Bounds on ground-state correlations in the ionic Hubbard model on the dimerized chain at n = 3/2

Spin-½ electrons move on an infinite one-dimensional lattice with sites A and B in each cell. Each cell's bonds, with the far end's cell offset in brackets, are of two types:
  α (strong): A–B, with t = 1
  β (weak): B–A(1), with t = 0.8
Each site has two bonds.

  H = −Σ_bonds t T_ij + Σ_sites [U d_i + ε n_i],

with T_ij = Σ_σ (c†_iσ c_jσ + h.c.), n_i = n_i↑ + n_i↓ and d_i = n_i↑ n_i↓. Here U = 2; ε = 1 on A; ε = −1 on B. There are n = 3/2 electrons per site, or 3 per cell, and e is the ground-state energy per site. What can be proved about ⟨n(B0)⟩ and ⟨d(A0)⟩ and about other local means, in any ground state averaged over the translations and point symmetries of H? Sites are named by position, so B1 is site B of cell 1.

Bounds and proved ranges are rounded outwards (lower ends down, upper ends up), and a tiny safety margin can shift even round values. Percentages and ratios come from the printed numbers.

Averaging also over spin rotations changes none of the means bounded here. The state's expectation values (moments) have the given density, and obey four more kinds of constraint. Minimizing and maximizing a mean over all symmetric moments that do so is a semidefinite program, whose dual certifies the range.

Positivity: ⟨O†O⟩ ≥ 0 for every O on one bond, and for all linear combinations of the following. Operators are taken from windows: those of radius 0 to 4, counted in bonds, around the site B0 hold 1, 3, 5, 7 and 9 sites. The largest supplies c_i; b_i. That of radius 1 supplies S_i; {n_i, n_i²}; c_i c_i; c†_i c_j; c_i c_j; ñ_i c_j; S_i c_j; c†_i c_j c_j; S_i S_j; c†_i c_j c_k; S_i c_l; ñ_i c_l; S_i b_j; ñ_i ñ_j c_k. Here a pair i, j is a bond; a triple i, j, k is any three connected sites; l is two bonds from i; ñ_i = n_i − 1; b_iσ = (2n_i,−σ − 1)c_iσ; S is the spin. Adjoints and all spin components are included. Positivity is also imposed for all O on the sites A0 B0 A1 and B0 A1 B1. These involve 532 moments and give e ≥ 0.1145.

Energy: a ground state lies below every trial state. Uncorrelated sites, filled at random so as to minimize just the on-site terms, have energy 0.5. A Hartree–Fock state in a doubled cell (local spins up to 0.34, hardly any net spin) gives e ≤ 0.1568. Matrix-product states of bond dimension 16, 40 and 100 give e ≤ 0.1384, 0.1378 and 0.1377. So the moments' energy is held below 0.1377.

Stationarity: ⟨[H, O]⟩ = 0 for every number-conserving O. A search among O of low degree gave 54 independent equations with no new moments, raising the bound to 0.1158. Of six simple examples, the three most violated without stationarity follow. We write P_ij = c†_i↑ c†_i↓ c_j↓ c_j↑ + h.c., X_ij = Σ_σ (c†_iσ c_jσ + h.c.) n_i,−σ, Y_ij = Σ_σ (c†_iσ c_jσ + h.c.)(n_i,−σ − n_j,−σ)², S_ij = ½ c†_i σ c_j + h.c. (σ being the Pauli matrices) and R_kij = c†_k↑ c†_k↓ (c_i↓ c_j↑ + c_j↓ c_i↑) + h.c.
O = Σ_σ c†_iσ c_jσ − h.c., with i = B1, j = A1, gives after merging equivalent terms
  −2⟨n(A1)⟩ + 2⟨n(B1)⟩ − 2⟨T(A1,B1)⟩ − 2⟨X(A1,B1)⟩ + 2⟨X(B1,A1)⟩ − 0.8⟨T(A1,A2)⟩ + 0.8⟨T(B0,B1)⟩ = 0.
From the best trial state's unrounded means these terms are about −2.46, 3.54, −1.48, −1.23, 1.34, 0.52 and −0.23, which cancel to two decimals. Without stationarity, the moments found at the lowest and highest ⟨n(B0)⟩ make it −0.76 and 0.68.
O = Σ_σ c†_iσ c_jσ − h.c., with i = A1, j = B0, gives after merging equivalent terms
  1.6⟨n(A0)⟩ − 1.6⟨n(B0)⟩ + ⟨T(A0,A1)⟩ + 2⟨T(B0,A1)⟩ − 2⟨X(B0,A1)⟩ + 2⟨X(A1,B0)⟩ − ⟨T(B0,B1)⟩ = 0.
From the best trial state's unrounded means these terms are about 1.97, −2.83, −0.65, 1.34, −1.19, 1.07 and 0.29, which cancel to two decimals. Without stationarity, the moments found at the lowest and highest ⟨n(B0)⟩ make it 0.74 and −0.57.
O = Σ_σ n_i,−σ c†_iσ c_jσ − h.c., with i = B1, j = A1, gives after merging equivalent terms
  4⟨d(B1)⟩ − ⟨n(A1) n(B1)⟩ + 4⟨S(A1)·S(B1)⟩ + 2⟨P(A1,B1)⟩ − ⟨X(A1,B1)⟩ − ⟨X(B1,A1)⟩ + ⟨Y(A1,B1)⟩ + 0.8⟨X(B1,B0)⟩ − 0.4⟨n(B1) T(A1,A2)⟩ + 1.6⟨S(B1)·S(A1,A2)⟩ + 0.8⟨R(B1,A1,A2)⟩ = 0.
From the best trial state's unrounded means these terms are about 3.11, −2.09, −0.20, 0.06, −0.61, −0.67, 0.19, −0.21, 0.48, −0.18 and 0.12, which cancel to two decimals. Without stationarity, the moments found at the lowest and highest ⟨n(B0)⟩ make it −0.68 and 0.64.

Stability: the state is a ground state of H − μN for some chemical potential μ, so ⟨O†[H − μN, O]⟩ ≥ 0. This is imposed for linear combinations of one-site operators from the window of radius 1. Since μ is unknown, they have to conserve N. For Hermitian O it is the sum rule ⟨[O, [H, O]]⟩ ≥ 0:
  O = d(B0) gives ⟨X(B0,A0)⟩ + 0.8⟨X(B0,A1)⟩ ≥ 0;
  O = n(B0) gives ⟨T(A0,B0)⟩ + 0.8⟨T(B0,A1)⟩ ≥ 0.

The table has the proved ranges as constraints are added, and then as some are weakened again.
constraints | ⟨n(B0)⟩ | ⟨d(A0)⟩ | seconds
single bonds and energy | 1.464 to 1.943 | 0.057 to 0.536 | 0.2
positivity and energy | 1.657 to 1.850 | 0.169 to 0.382 | 2
+ stationarity | 1.730 to 1.791 | 0.224 to 0.333 | 2
+ stability | 1.730 to 1.791 | 0.224 to 0.333 | 3
all four, with the mean-field ceiling 0.1568 | 1.716 to 1.807 | 0.203 to 0.361 | 3
no energy ceiling | 1.211 to 1.868 | 0.152 to 0.830 | 2
no energy ceiling and no stability | 1.061 to 1.868 | 0.152 to 0.942 | 2
For ⟨n(B0)⟩, stationarity narrows the range by 68%. With no ceiling it is 11 times as wide, and there stability cuts 19% of the range. For ⟨d(A0)⟩, stationarity narrows the range by 49%. With no ceiling it is 6.2 times as wide, and there stability cuts 14% of the range.

With all constraints, the proved ranges are these, beside uncertified values.
mean | bonds apart | proved range | best trial state | mean field
⟨n(B0)⟩ | 0 | 1.730 to 1.791 | 1.768 | 1.785
⟨n(A0)⟩ | 0 | 1.209 to 1.270 | 1.232 | 1.215
⟨d(A0)⟩ | 0 | 0.224 to 0.333 | 0.267 | 0.250
⟨d(B0)⟩ | 0 | 0.740 to 0.797 | 0.777 | 0.796
⟨T(B0,A1)⟩ | 1 | 0.607 to 0.761 | 0.670 | 0.623
⟨T(A0,B0)⟩ | 1 | 0.697 to 0.803 | 0.740 | 0.711
⟨T(A0,A1)⟩ | 2 | −0.896 to −0.488 | −0.653 | −0.516
⟨S(A0)·S(B0)⟩ | 1 | −0.072 to −0.023 | −0.049 | −0.033
⟨S(B0)·S(A1)⟩ | 1 | −0.080 to −0.025 | −0.057 | −0.038
⟨S(A0)·S(A1)⟩ | 2 | −0.381 to −0.061 | −0.208 | −0.144
⟨n(B0) n(A1)⟩ | 1 | 2.089 to 2.139 | 2.112 | 2.102
⟨n(A0) n(B0)⟩ | 1 | 2.064 to 2.120 | 2.088 | 2.074
⟨n(A0) n(A1)⟩ | 2 | 1.420 to 1.593 | 1.486 | 1.444
⟨P(B0,A1)⟩ | 1 | 0.012 to 0.044 | 0.027 | 0.030
⟨P(A0,B0)⟩ | 1 | 0.012 to 0.046 | 0.028 | 0.031
⟨P(A0,A1)⟩ | 2 | −0.016 to 0.086 | 0.030 | 0.033

The sign of the spin correlation is antiferromagnetic for ⟨S(A0)·S(B0)⟩, ⟨S(B0)·S(A1)⟩ and ⟨S(A0)·S(A1)⟩. The ranges prove, for instance, ⟨n(B0)⟩ > ⟨n(A0)⟩ and ⟨d(B0)⟩ > ⟨d(A0)⟩. They exclude none of the mean-field values. The energy itself is known to 6.0% of the 0.3623 gained over the uncorrelated sites: 0.1158 ≤ e ≤ 0.1377.